A renormalized lower bound for the spin-½ Ising J₁–J₂ chain with a field along z

Each site n ∈ ℤ has a spin Sₙ of length ½ (ħ = 1), and

H = Σₙ [SˣₙSˣₙ₊₁ + 0.5 SˣₙSˣₙ₊₂ − 0.25 Sᶻₙ].

Bound the ground-state energy per site, e, by consistent marginals that a matrix-product tensor compresses.

Bounds are rounded outwards (lower ones down, upper ones up). Gaps come from the printed numbers.

Take the matrix-product state with A(↑) = [[15, 0], [0, 0]] and A(↓) = [[0, 8], [−8, 0]]. On the entries 11, 12, 22 of a symmetric M, its transfer map M → ΣAMAᵀ is [[225, 0, 64], [0, −64, 0], [64, 0, 0]], with leading eigenvalue (225 + √67009)/2 ≈ 241.93. Contracting with the fixed point [[0.791, 0], [0, 0.209]] (shown rounded) on both sides gives ⟨SˣₙSˣₙ₊₁⟩ = −0.11497, ⟨SˣₙSˣₙ₊₂⟩ = 0.03041 and ⟨Sᶻₙ⟩ = 0.36919, so e ≤ −0.1920. Bond dimension χ = 48 gives e ≤ −0.197742. The best product state found has −0.180556, which puts the correlation energy at about 0.017186. Gaps to −0.197742, in brackets below, are fractions of that.

Minimizing the energy over density matrices of a window whose left and right marginals agree gives e ≥ −0.218 on 3 sites (118%), −0.2037 on 4 (35%), −0.2010 on 5 (19%), −0.2009 on 6 (18%), −0.1992 on 7 (8.5%) and −0.19866 on 8 (5.3%), the last in 13 s.

Beyond six sites, keep only ω = (1⊗W⊗1)ρ(1⊗W⊗1)ᵀ, of side 4χ², where W sends the inner spins to the product of their matrices: ↑↑ → [[225, 0], [0, 0]], ↑↓ → [[0, 120], [0, 0]], ↓↑ → [[0, 0], [−120, 0]], ↓↓ → [[−64, 0], [0, −64]], and so on. If R and L multiply in one more spin's matrix on the right and on the left, the next length's ω′ ⪰ 0 has tr_right ω′ = (1⊗R)ω(1⊗R)ᵀ and tr_left ω′ = (L⊗1)ω(L⊗1)ᵀ. The state is also averaged over the rotation by π about z, which the six-site ρ must respect. The true state meets all these conditions whatever the tensor, so each entry below is a lower bound on e. A column ends when it stalls, closes the gap or reaches a preset length.

sites | side of ρ | the tensor above | a χ = 3 tensor with energy −0.19748 | a χ = 4 tensor with energy −0.197658
8 | 256 | −0.1993 (9.1%), 0.1 s | −0.19868 (5.5%), 0.4 s | −0.19866 (5.3%), 4 s
12 | 4096 | −0.1992 (8.5%), 0.2 s | −0.19807 (1.9%), 1 s | −0.19807 (1.9%), 14 s
16 | 65536 | not run | −0.19789 (0.86%), 2 s | −0.19787 (0.74%), 28 s
24 | 2²⁴ | not run | −0.197809 (0.39%), 4 s | −0.197791 (0.29%), 46 s
32 | 2³² | not run | −0.197804 (0.36%), 6 s | not run

Compression leaves a gap of 0.000049 at best in this table, 19 times smaller than the 0.000918 of eight full sites. A random χ = 2 tensor gives −0.1996 (11%) on 12 sites. Altogether −0.197791 ≤ e ≤ −0.197742. The lower bound comes from the table's entry for 24 sites and χ = 4, and the upper from the state with χ = 48, by separate certificates that are not printed.

uncertified mean | optimum on 24 sites, χ = 4 | a trial state of large χ
SˣₙSˣₙ₊₁ | −0.0901 | −0.0903
SˣₙSˣₙ₊₂ | −0.0332 | −0.0325
Sᶻₙ | 0.3644 | 0.3649